An electron in a spherical shell with a metal core and a Neumann wall: local-energy bounds

In effective atomic units, H = −½∇² − 0.25/(r² − 0.25) acts in the 3D continuum region 0.5 < r < 2, with ψ = 0 at r = 0.5 and ∂ψ/∂r = 0 at r = 2. The potential is the attraction to the electron's image in a grounded metal core. Bound E, the lowest level with ℓ = 1, from both sides. Levels are counted within that sector.

Bounds are rounded outwards (lower ones down, upper ones up). Gaps come from the printed numbers.

Put r = 0.5 + 1.5x and write the radial function as f(x)/r. On 0 < x < 1,
  Hf = [−(4x + 30x² + 72x³ + 54x⁴)f″ − (3 − 54x − 81x²)f]/(18x + 135x² + 324x³ + 243x⁴).
The boundary conditions are f(0) = 0 and f′(1) = (3/4)f(1). If f > 0 inside, E lies between the extremes of the local energy e = Hf/f (Barta). For e to stay finite, f needs f″(0) = −(3/4)f′(0).

For f = a₀ + a₁x + a₂x² + a₃x³ that means a₀ = 0, 3a₁ + 8a₂ = 0 and 3a₀ − a₁ − 5a₂ − 9a₃ = 0, so f = 72x − 27x² + 7x³ = x(72 − 27x + 7x²). Then e = (1807 + 2327x − 639x² − 567x³)/(432 + 3078x + 6603x² + 3231x³ − 1431x⁴ + 567x⁵), which is least at x = 1 and greatest at x = 0, so 61/260 ≤ E ≤ 1807/432.

Degree 5 allows:
  f = x(8 − 3x + 20x² − 29x³ + 12x⁴) = 8x − 3x² + 20x³ − 29x⁴ + 12x⁵,
  f′ = 8 − 6x + 60x² − 116x³ + 60x⁴,
  f″ = −6 + 120x − 348x² + 240x³,
  (18x + 135x² + 324x³ + 243x⁴)·Hf = 141x² − 1350x³ + 2088x⁴ + 11394x⁵ − 189x⁶ − 11988x⁷,
  e = (47 − 450x + 696x² + 3798x³ − 63x⁴ − 3996x⁵)/(48 + 342x + 849x² + 1050x³ + 684x⁴ − 972x⁵ − 1053x⁶ + 972x⁷).
Expand both polynomials in x^j(1 − x)^(7 − j):
j | numerator | denominator | ratio
0 | 47 | 48 | 0.98
1 | −121 | 678 | −0.18
2 | −1017 | 3909 | −0.26
3 | 2173 | 12105 | 0.18
4 | 14734 | 21894 | 0.67
5 | 19800 | 22008 | 0.90
6 | 8120 | 9888 | 0.82
7 | 32 | 1920 | 0.02
The denominators are positive, so f has no other zero and e is a weighted mean of the ratios. Rows 2 and 0, rounded outwards, prove −0.27 ≤ E ≤ 0.98. Subdivision sharpens that to 0.01 ≤ E ≤ 0.98, with e least at x = 1.

Degree 9 does better:
  f = x(8 − 3x + 23x² − 70x³ + 139x⁴ − 188x⁵ + 159x⁶ − 75x⁷ + 15x⁸) = 8x − 3x² + 23x³ − 70x⁴ + 139x⁵ − 188x⁶ + 159x⁷ − 75x⁸ + 15x⁹,
  f′ = 8 − 6x + 69x² − 280x³ + 695x⁴ − 1128x⁵ + 1113x⁶ − 600x⁷ + 135x⁸,
  f″ = −6 + 138x − 840x² + 2780x³ − 5640x⁴ + 6678x⁵ − 4200x⁶ + 1080x⁷,
  (18x + 135x² + 324x³ + 243x⁴)·Hf = 69x² + 69x³ + 5677x⁴ − 10146x⁵ − 9912x⁶ + 73050x⁷ − 60993x⁸ − 81828x⁹ + 143775x¹⁰ − 57105x¹¹,
  e = (69 + 69x + 5677x² − 10146x³ − 9912x⁴ + 73050x⁵ − 60993x⁶ − 81828x⁷ + 143775x⁸ − 57105x⁹)/(144 + 1026x + 2601x² + 2817x³ − 225x⁴ − 1710x⁵ + 5508x⁶ − 7020x⁷ − 4023x⁸ + 16362x⁹ − 13365x¹⁰ + 3645x¹¹).
Expand both polynomials in x^j(1 − x)^(11 − j):
j | numerator | denominator | ratio
0 | 69 | 144 | 0.479
1 | 828 | 2610 | 0.317
2 | 10162 | 20781 | 0.489
3 | 55437 | 96156 | 0.577
4 | 144342 | 286587 | 0.504
5 | 242814 | 576063 | 0.422
6 | 365547 | 801081 | 0.456
7 | 404379 | 774891 | 0.522
8 | 248970 | 504018 | 0.494
9 | 88104 | 213480 | 0.413
10 | 25128 | 52704 | 0.477
11 | 2656 | 5760 | 0.461
Rows 1 and 3 prove 0.317 ≤ E ≤ 0.577. Subdivision sharpens that to 0.422 ≤ E ≤ 0.492, with e least near x = 0.05.

The next level in the sector is Δ ≈ 4.66 higher. Polynomials fitted to flatten e about a numerical solution's energy, checked exactly, give:
degree | lower | upper | gap/Δ | seconds
5 | 0.0 | 1.1 | 0.24 | 0.007
7 | 0.37 | 0.57 | 0.043 | 0.01
9 | 0.451 | 0.484 | 0.0071 | 0.02
11 | 0.4646 | 0.4695 | 0.0011 | 0.02
14 | 0.46686 | 0.46714 | 6.0e-5 | 0.03
17 | 0.466992 | 0.467007 | 3.2e-6 | 0.03
21 | 0.46699973 | 0.46699999 | 5.6e-8 | 0.05

At E ≈ 0.4670 the eigenfunction's series begins x − 0.375x² + 2.88x³ − 9.85x⁴ + 29.3x⁵, and f/8 begins x − 0.375x² + 2.88x³ − 8.75x⁴ + 17.4x⁵. The printed f of degree 9 has ⟨r⟩ ≈ 1.623, against 1.624 for the eigenfunction (both uncertified). Its bounds are 0.015 Δ apart, while its mean energy is only 2.2e-6 Δ above E (from unrounded values).

Local-energy bounds on the lowest level at four values of ℓ:
ℓ | lower | upper
0 | 0.0211 | 0.0212
1 | 0.4669 | 0.4670
2 | 1.2953 | 1.2954
3 | 2.4456 | 2.4457
So E lies above the lowest level of ℓ = 0, and below every level of ℓ = 2 and 3.